Casimir bounds for Mn₇ as a centred wheel with 6 spokes

Sites 1…6 are Mn³⁺ (s = 2); site 7 is Mn²⁺ (s = 5/2). H = Σ J Sᵢ·Sⱼ over 12 bonds (model values, cm⁻¹):
J = 20 on 1–2, 1–6, 2–3, 3–4, 4–5, 5–6
J = 10 on 1–7, 2–7, 3–7, 4–7, 5–7, 6–7
Bound E₀, the lowest of its 93,750 energies, by splitting H into solvable pieces.

Bounds are rounded outwards (lower ones down, upper ones up). Gaps, the slack and its shares come from the printed numbers.

If H is a sum of pieces, E₀ is at least the sum of their lowest eigenvalues. S(A) sums the spins on the sites A, so S(A)² = Σ s(s+1) + 2Σ Sᵢ·Sⱼ. Two such spins of sizes a and b, coupled to c (written a ⊗ b → c), have S(A)·S(B) = [c(c+1) − a(a+1) − b(b+1)]/2. Images are under the 12 symmetries generated by (2 6)(3 5) and (1 2 3 4 5 6).

Minimizing each bond, E₀ ≥ −6×20×2×(2 + 1) − 6×10×2×(5/2 + 1) = −1140. That would need S₇·S(1…6) = −6×7 = −42, below its minimum −32.5.

A star is a site with some of its neighbours. A linear program shares the couplings among stars:
  10 S₁·S(2,6,7) ≥ −10×2×(13/2 + 1) = −150; likewise S₂·S(1,3,7), S₃·S(2,4,7), S₄·S(3,5,7), S₅·S(4,6,7) and S₆·S(1,5,7)
Pairs in several pieces get their full J: 2×10 = 20 on 1–2 (and pairs equivalent by symmetry). So E₀ ≥ −6×150 = −900. No weights do better: ⟨Sᵢ·Sⱼ⟩ = −5 on 1–2, 1–6, 1–7, 2–3, 2–7, 3–4, 3–7, 4–5, 4–7, 5–6, 5–7, 6–7 obeys all such inequalities at this energy. But it makes S(1,2,7)² = 20.75 + 2×(−3×5) = −9.25, below its minimum 0.75.

Adding triangles:
  7.5 S₁·S(2,6) ≥ −7.5×2×(4 + 1) = −75; likewise S₂·S(1,3), S₃·S(2,4), S₄·S(3,5), S₅·S(4,6) and S₆·S(1,5)
  2.5 S(1,2,7)² ≥ 2.5×(1/2)×(3/2) = 1.875; likewise S(1,6,7)², S(2,3,7)², S(3,4,7)², S(4,5,7)² and S(5,6,7)²
Pairs in several pieces get their full J: 2×7.5 + 5 = 20 on 1–2; 2×5 = 10 on 1–7 (and pairs equivalent by symmetry). Subtract the squares' s(s+1) terms, 30×6 + 15×8.75 = 311.25. So E₀ ≥ −6×75 + 6×1.875 − 311.25 = −750. Bicliques such as S(1,3)·S(2,7) gain nothing.

S(A)², S(B)² and S(A)·S(B) commute, so mixed pieces are solvable too, bonded or not:
  10 S₇·S(1…6) + 6 S(1…6)² is least at 5/2 ⊗ 2 → 1/2: 10×(−7) + 6×6 = −34
  −6 S₁·S(3,4,5) + 2 S(3,4,5)² is least at 2 ⊗ 3 → 5: −6×6 + 2×12 = −12 [6 images]
  −4 S₁·S₃ ≥ −4×2×2 = −16; likewise S₁·S₅, S₂·S₄, S₂·S₆, S₃·S₅ and S₄·S₆
Pairs in several pieces get their full J: 12 + 2×4 = 20 on 1–2; 12 + 4 − 4 − 2×6 = 0 on 1–3; 12 − 2×6 = 0 on 1–4 (and pairs equivalent by symmetry). Subtract the squares' s(s+1) terms, 72×6 = 432. So E₀ ≥ −34 − 6×12 − 6×16 − 432 = −634.

Any state's mean energy bounds E₀ from above. A collinear state with 2, 4, 6 down frustrates 1–7, 3–7, 5–7 and gives −6×80 − 3×50 + 3×50 = −480. In a coupled state Sᵢ acts as gᵢS(A) (projection theorem), with g = 1 at first. Joining A to B adds the energy K times the product S(A)·S(B), where K = Σ J gᵢgⱼ over the bonds between them:
  Align S(1,3,5) to 6: g = 1/3.
  Align S(2,4,6) to 6: g = 1/3.
  S(1,3,5) with S(2,4,6), 6 ⊗ 6 → 2: product (6 − 42 − 42)/2 = −39, K = 6×20×(1/3)×(1/3) = 40/3, energy −520; g scales by 1/2 and 1/2.
  S(1…6) with S₇, 2 ⊗ 5/2 → 1/2: product (0.75 − 6 − 8.75)/2 = −7, K = 6×10×(1/6) = 10, energy −70.
So E₀ ≤ −520 − 70 = −590, with S = 1/2.

method | certified E₀ | relative gap to −611.47
12 bonds | ≥ −1140.00 | 86%
+ 81 stars | ≥ −900.00 | 47%
+ 6 triangles | ≥ −750.00 | 23%
+ 6 bicliques | ≥ −750.00 | 23%
13 pieces as above | ≥ −634.00 | 3.7%
SDP, ⟨O†O⟩ ≥ 0 for O linear in the spins (4 moments, <0.1 s) | ≥ −752.82 | 23%
SDP, O quadratic (34 moments, 0.1 s) | ≥ −614.07 | 0.43%
collinear | ≤ −480.00 | 22%
coupled | ≤ −590.00 | 3.5%
matrix-product state (37 multiplets kept, S = 1/2, 1 s) | ≤ −611.47 | 0

Uncertified ⟨Sᵢ·Sⱼ⟩, averaged over images, in the matrix-product state (coupled state in brackets): −4.51 (−4.33) on 1–2, −1.17 (−1.17) on 1–7. The last split's slack, −611.47 + 634 = 22.53, divides among its pieces by how far their means in that state (from unrounded correlations) exceed their minima:
piece | mean | minimum | share with images
−6 S₁·S(3,4,5) + 2 S(3,4,5)² | −9.34 | −12 | 71%
−4 S₁·S₃ | −14.9 | −16 | 29%
10 S₇·S(1…6) + 6 S(1…6)² | −34 | −34 | 0%